Ground-state bootstrap of a Kerr oscillator with one- and two-photon driving

A bosonic mode a has, with no cut-off on the number of quanta,
  H = a†²a² − (a† + a) − (a†² + a²).
Bound its lowest eigenvalue E₀ on both sides.

Bounds, including derived ones, are rounded outwards (lower ones down, upper ones up). Widths and growth factors come from the printed numbers, and keep two significant digits.

Means are taken in a ground state, averaged over complex conjugation, so they are real. The equation of motion is
  [a, H] = 2a†a² − 2a† − 1
For y(m, n) = ⟨a†ᵐaⁿ⟩, stationarity is the recursion
  2(m − n) y(m + 1, n + 1) + 2n y(m + 1, n − 1) + (m − n)(m + n − 1) y(m, n) − 2m y(m − 1, n + 1) + n y(m, n − 1) − m y(m − 1, n) + n(n − 1) y(m, n − 2) − m(m − 1) y(m − 2, n) = 0
Some of its first cases, as ⟨[O, H]⟩ = 0, are
  O = a: 2⟨a†a²⟩ − 2⟨a⟩ − 1 = 0
  O = a²: 4⟨a†a³⟩ + 2⟨a²⟩ − 4⟨a†a⟩ − 2⟨a⟩ − 2 = 0
  O = a†a²: 2⟨a†²a³⟩ + 2⟨a³⟩ − 2⟨a†a²⟩ + ⟨a²⟩ − 2⟨a†a⟩ − 2⟨a⟩ = 0
  O = a³: 6⟨a†a⁴⟩ + 6⟨a³⟩ − 6⟨a†a²⟩ − 3⟨a²⟩ − 6⟨a⟩ = 0
No operator lowers the ground energy, so ⟨O†[H, O]⟩ ≥ 0:
  O = a: −2⟨a†²a²⟩ + 2⟨a²⟩ + ⟨a⟩ ≥ 0
  O = a†: 2⟨a†²a²⟩ − 2⟨a²⟩ + 4⟨a†a⟩ − ⟨a⟩ ≥ 0
  O = a†a: 4⟨a²⟩ + ⟨a⟩ ≥ 0
  O = a²: −4⟨a†³a³⟩ + 4⟨a†a³⟩ − 2⟨a†²a²⟩ + 2⟨a†a²⟩ + 2⟨a²⟩ ≥ 0
  O = a†²: 4⟨a†³a³⟩ − 4⟨a†a³⟩ + 26⟨a†²a²⟩ − 2⟨a†a²⟩ − 10⟨a²⟩ + 32⟨a†a⟩ − 4⟨a⟩ + 4 ≥ 0

By themselves, squares O†O with O above degree 2 add nothing, since their leading terms can't cancel. They count in the rows that impose both ⟨O†O⟩ ≥ 0 and ⟨O†[H, O]⟩ ≥ 0. The table has the least and greatest ⟨H⟩ that the constraints allow, for all O up to a degree, from exactly checked semidefinite duals. The width between them is relative to 0.0428, the best upper bound's gain over the best coherent state, whose energy is about −3.2069.

constraints | free moments | lower | upper | width | seconds
squares only | 8 | −3.24995 | none | — | 0.01
both, degree 2 | 7 | −3.24993 | −2.1021 | 27 | 0.03
both, degree 3 | 10 | −3.2496814 | −3.2496702 | 2.6×10⁻⁴ | 0.05
both, degree 4 | 13 | −3.2496786343 | −3.2496786342 | 2.3×10⁻⁹ | 0.09

A trial state with 70 oscillator states gives E₀ ≤ −3.2496786342. With constraints left out at degree 3, each bound's distance from the opposite end of the best interval, [−3.2496786343, −3.2496786342], grows by the factor in brackets:

restriction | lower | upper
O above degree 2 only annihilates | −3.24980 (×44) | −3.1507 (×12000)
O above degree 2 has at most one creation operator | −3.249757 (×28) | −3.24878 (×110)
⟨O†[H, O]⟩ ≥ 0 only to degree 2, stationarity kept | −3.249705 (×9.5) | −3.24878 (×110)
⟨O†O⟩ only to degree 2 | −3.24982 (×51) | −3.1108 (×16000)

With ⟨H⟩ at most the trial state's energy, the constraints bound other means, beside uncertified values.

mean of | certified at degree 3 | an optimum with squares only
a†a | [1.50050, 1.50052] | 1.50
a†²a² | [1.97042, 1.97045] | 1.97
a† + a | [2.43709, 2.43711] | 2.44
a†² + a² | [2.78300, 2.78303] | 2.78

The best coherent state, rounded to a = 1.2, gives E₀ ≤ −3.2064. The ratio ⟨a†²a²⟩/⟨a†a⟩² is in [0.8751, 0.8752], so the number distribution is narrower than Poisson's. The variance of a + a† is in [0.8444, 0.8447], below the vacuum's 1.